A lower bound worked in full for dinitrogen tetroxide (N₂O₄) with its O1–N1–N2–O3 dihedral at 110°, (4e, 4o)

The model geometry is planar D2h, with these bond lengths in Å: N1–O1, N1–O2, N2–O3, N2–O4 1.18; N1–N2 1.71. Angle: O1–N1–N2 112°. From there the two halves turn rigidly about N1–N2, until the dihedral O1–N1–N2–O3 is 110°. H is the Coulomb Hamiltonian of 4 electrons in the 4 natural orbitals of a ¹A CASSCF/6-31G solution, with 21 inner orbitals (6 a, 5 b₁, 5 b₂, 5 b₃) kept full.

Orbitals (D2 labels; main atomic weights):
1 (a), 2 (b₁): nonbonding; O 2p 100%
3 (b₃): π*(N–O); O 2p 59%, N 2p 37%
4 (b₂): π*(N–O); O 2p 56%, N 2p 40%

With E_pq = Σ_σ a†_pσ a_qσ, and leaving out the constant energy of the nuclei and inner orbitals, H = Σ h_pq E_pq + ½ Σ (pq|rs)(E_pq E_rs − δ_qr E_ps). The integrals below, rounded to whole millihartrees (mEh), define this finite model, whose lower bounds say nothing about the continuum. Those not related to them by permutation symmetry are zero.
h₁₁ = −1377, h₂₂ = −1370, h₃₃ = −1096, h₄₄ = −1074
(11|11) = 342, (22|22) = 345, (33|33) = 367, (44|44) = 370, (11|22) = 343, (11|33) = 342, (11|44) = 341, (22|33) = 343, (22|44) = 342, (33|44) = 368
(12|12) = 171, (13|13) = 101, (14|14) = 100, (23|23) = 107, (24|24) = 98, (34|34) = 159
(12|34) = −154, (13|24) = −99, (14|23) = −103

Enclose its lowest singlet energy E by a trial state and a certificate short enough to check.

Energy bounds are rounded outwards (lower ones down, upper ones up), and floors on eigenvalues and the certificate's constant are rounded down. Gaps come from the printed energies.

The determinant Φ with occupations |2200⟩ has E₀ = 2h₁₁ + 2h₂₂ + (11|11) + (22|22) + 4(11|22) − 2(12|12) = −3777. These orthogonal functions have its spin:
E₃₂²Φ/2, with coupling to Φ (23|23) = 107, lies −2h₂₂ + 2h₃₃ − (22|22) + (33|33) − 4(11|22) + 4(11|33) + 2(12|12) − 2(13|13) = 706 above it
E₃₁E₄₂Φ, with squared norm 4 and coupling to Φ 4(13|24) − 2(14|23) = −190
E₄₁²Φ/2, with coupling to Φ (14|14) = 100
E₃₁²E₄₂²Φ/4, with coupling to Φ 0
On Φ and these, H − E₀ has the lower triangle [0; 107, 706; −190, 514, 3478; 100, 0, 514, 776; 0, 100, −190, 107, 1328]. The coefficients 1, −0.22, 0.11, −0.19, 0.05 give E ≤ −3777 − 71.978/1.1354 ≤ −3840.39. Full CI, which is numerically exact, gives E ≤ −3892.522, so the correlation energy E₀ − E is 115.522 mEh.

On 4 electrons, H is a sum over pairs of K = (h + h′)/3 + v, where h and h′ act on the pair's two electrons and v is their repulsion. A singlet has on average 3 singlet and 3 triplet pairs. Each costs at least K's lowest eigenvalue for its spin (the D condition). The normalized pair 11 has 2×(−1377)/3 + 342 = −576.0, and 12 has (−1377 − 1370)/3 + 343 ± 171. Here are K's blocks, as rounded lower triangles, each with a floor on its eigenvalues that was proved by exact elimination.
Singlet 11, 22, 33, 44: [−576.0; 171.0, −568.3; 101.0, 107.0, −363.7; 100.0, 98.0, 159.0, −346.0] ≥ −743.3
Singlet 12, 34: [−401.7; −202.0, −196.3] ≥ −525.7
Singlet 13, 24: [−381.3; −257.0, −374.7] ≥ −635.1
Singlet 14, 23: [−376.0; −253.0, −372.0] ≥ −627.1
Triplet 12, 34: [−743.7; 4.0, −514.3] ≥ −743.8
Triplet 13, 24: [−583.3; −51.0, −570.7] ≥ −628.4
Triplet 14, 23: [−576.0; −55.0, −586.0] ≥ −636.3
So E ≥ −3×743.3 − 3×743.8 = −4461.3, a gap of 492% of the correlation energy.

Holes give the Q condition. The full shell has the Fock elements F₁₁ = −1377 + 342 + 2×343 − 171 + 2×342 − 101 + 2×341 − 100 = 645, F₂₂ = −1370 + 345 + 2×343 − 171 + 2×343 − 107 + 2×342 − 98 = 655, F₃₃ = −1096 + 367 + 2×342 − 101 + 2×343 − 107 + 2×368 − 159 = 1010 and F₄₄ = −1074 + 370 + 2×341 − 100 + 2×342 − 98 + 2×368 − 159 = 1041, and the energy tr(h + F) = −1566. Its 4 holes have −F for h and the same repulsion, and form 3 singlet and 3 triplet pairs.
Singlet 11, 22, 33, 44: [−88.0; 171.0, −91.7; 101.0, 107.0, −306.3; 100.0, 98.0, 159.0, −324.0] ≥ −474.5
Singlet 12, 34: [80.7; −202.0, −156.7] ≥ −272.3
Singlet 13, 24: [−108.7; −257.0, −125.3] ≥ −374.2
Singlet 14, 23: [−121.0; −253.0, −105.0] ≥ −366.2
Triplet 12, 34: [−261.3; 4.0, −474.7] ≥ −474.8
Triplet 13, 24: [−310.7; −51.0, −321.3] ≥ −367.3
Triplet 14, 23: [−321.0; −55.0, −319.0] ≥ −375.1
So E ≥ −1566 − 3×474.5 − 3×474.8 = −4413.9, a gap of 451%.

Subtracting squares first does better. Let γ_pq = ⟨E_pq⟩ and Γ_pq,rs = Σ_στ ⟨a†_pσ a†_qτ a_sτ a_rσ⟩ = Γ_qp,sr = Γ_rs,pq in a real state, so that ⟨H⟩ = Σ h_pq γ_pq + ½ Σ (pr|qs) Γ_pq,rs. ‖B‖² is ⟨B†B⟩ summed over any spin components, and P†_pq = a†_p↑a†_q↓ + a†_q↑a†_p↓ (one term if p = q).
s₁ = ‖P†₁₂ − 0.28P†₃₄‖² = 2.1568 − γ₁₁ − γ₂₂ − 0.0784γ₃₃ − 0.0784γ₄₄ + Γ₁₂,₁₂ + Γ₁₂,₂₁ + 0.0784Γ₃₄,₃₄ + 0.0784Γ₃₄,₄₃ − 0.56Γ₁₂,₃₄ − 0.56Γ₁₂,₄₃
s₂ = ‖P†₂₂ + 0.94P†₁₁ + 0.3P†₃₃ + 0.26P†₄₄‖² = 2.0412 − 0.8836γ₁₁ − γ₂₂ − 0.09γ₃₃ − 0.0676γ₄₄ + 0.4418Γ₁₁,₁₁ + 0.5Γ₂₂,₂₂ + 0.045Γ₃₃,₃₃ + 0.0338Γ₄₄,₄₄ + 0.94Γ₁₁,₂₂ + 0.282Γ₁₁,₃₃ + 0.2444Γ₁₁,₄₄ + 0.3Γ₂₂,₃₃ + 0.26Γ₂₂,₄₄ + 0.078Γ₃₃,₄₄
s₃ = ‖E₁₄ − 0.89E₂₃ − 0.3E₃₂ + 0.28E₄₁‖² = 0.0784γ₁₁ + 0.09γ₂₂ + 0.7921γ₃₃ + γ₄₄ + 1.0784Γ₁₄,₄₁ + 0.8821Γ₂₃,₃₂ + 0.56Γ₁₁,₄₄ − 1.0984Γ₁₂,₄₃ − 1.948Γ₁₃,₄₂ + 0.534Γ₂₂,₃₃
s₄ = ‖E₁₃ − 0.77E₂₄ + 0.24E₃₁ − 0.22E₄₂‖² = 0.0576γ₁₁ + 0.0484γ₂₂ + γ₃₃ + 0.5929γ₄₄ + 1.0576Γ₁₃,₃₁ + 0.6413Γ₂₄,₄₂ + 0.48Γ₁₁,₃₃ − 0.8096Γ₁₂,₃₄ − 1.6456Γ₁₄,₃₂ + 0.3388Γ₂₂,₄₄

In ⟨H⟩ − 158.5s₁ − 169.4s₂ − 28.1s₃ − 28s₄, these coefficients change:
constant: −2.1568×158.5 − 2.0412×169.4 ≥ −687.64
γ₁₁: −1377 + 158.5 + 0.8836×169.4 − 0.0784×28.1 − 0.0576×28 ≈ −1072.63
γ₂₂: −1370 + 158.5 + 169.4 − 0.09×28.1 − 0.0484×28 ≈ −1045.98
γ₃₃: −1096 + 0.0784×158.5 + 0.09×169.4 − 0.7921×28.1 − 28 ≈ −1118.59
γ₄₄: −1074 + 0.0784×158.5 + 0.0676×169.4 − 28.1 − 0.5929×28 ≈ −1094.82
Γ₁₁,₁₁: 171 − 0.4418×169.4 ≈ 96.16
Γ₁₂,₁₂: 343 − 158.5 = 184.5
Γ₁₂,₂₁: 171 − 158.5 = 12.5
Γ₁₃,₃₁: 101 − 1.0576×28 ≈ 71.39
Γ₁₄,₄₁: 100 − 1.0784×28.1 ≈ 69.7
Γ₂₂,₂₂: 172.5 − 0.5×169.4 = 87.8
Γ₂₃,₃₂: 107 − 0.8821×28.1 ≈ 82.21
Γ₂₄,₄₂: 98 − 0.6413×28 ≈ 80.04
Γ₃₃,₃₃: 183.5 − 0.045×169.4 ≈ 175.88
Γ₃₄,₃₄: 368 − 0.0784×158.5 ≈ 355.57
Γ₃₄,₄₃: 159 − 0.0784×158.5 ≈ 146.57
Γ₄₄,₄₄: 185 − 0.0338×169.4 ≈ 179.27
Γ₁₁,₂₂: 171 − 0.94×169.4 ≈ 11.76
Γ₁₁,₃₃: 101 − 0.282×169.4 − 0.48×28 ≈ 39.79
Γ₁₁,₄₄: 100 − 0.2444×169.4 − 0.56×28.1 ≈ 42.86
Γ₁₂,₃₄: −198 + 0.56×158.5 + 0.8096×28 ≈ −86.57
Γ₁₂,₄₃: −206 + 0.56×158.5 + 1.0984×28.1 ≈ −86.37
Γ₁₃,₄₂: −206 + 1.948×28.1 ≈ −151.26
Γ₁₄,₃₂: −198 + 1.6456×28 ≈ −151.92
Γ₂₂,₃₃: 107 − 0.3×169.4 − 0.534×28.1 ≈ 41.17
Γ₂₂,₄₄: 98 − 0.26×169.4 − 0.3388×28 ≈ 44.47
Γ₃₃,₄₄: 159 − 0.078×169.4 ≈ 145.79
Sharing each, unrounded, among its equal moments gives new integrals, and a new K.
Singlet 11, 22, 33, 44: [−522.77; 11.76, −521.72; 39.79, 41.17, −393.97; 42.86, 44.47, 145.79, −371.33] ≥ −534.33
Singlet 12, 34: [−509.21; −86.47, −235.66] ≥ −534.26
Singlet 13, 24: [−317.02; −229.63, −291.56] ≥ −534.28
Singlet 14, 23: [−311.79; −229.96, −296.31] ≥ −534.15
Triplet 12, 34: [−534.21; −0.10, −528.80] ≥ −534.22
Triplet 13, 24: [−459.79; −78.37, −451.65] ≥ −534.20
Triplet 14, 23: [−451.18; −78.04, −460.74] ≥ −534.15
So E ≥ −687.64 − 3×534.33 − 3×534.22 = −3893.29, a gap of 0.66%, and with the short trial state −3893.29 ≤ E ≤ −3840.39.

What each square buys, with the weights optimized afresh each time:
square | E ≥ with those up to it | E ≥ with all but it
s₁ | −4175 | −4178
s₂ | −3909.3 | −4175
s₃ | −3905.3 | −3909.3
s₄ | −3893.1 | −3905.3

A semidefinite program over all squares of aa, a†a† and a†a (DQG) certifies −3892.664 (a gap of 0.12%, in 0.02 s). Adding T1 and T2′, the sums of two squares of cubic operators whose three-electron terms cancel, gives −3892.523 (exact but for rounding).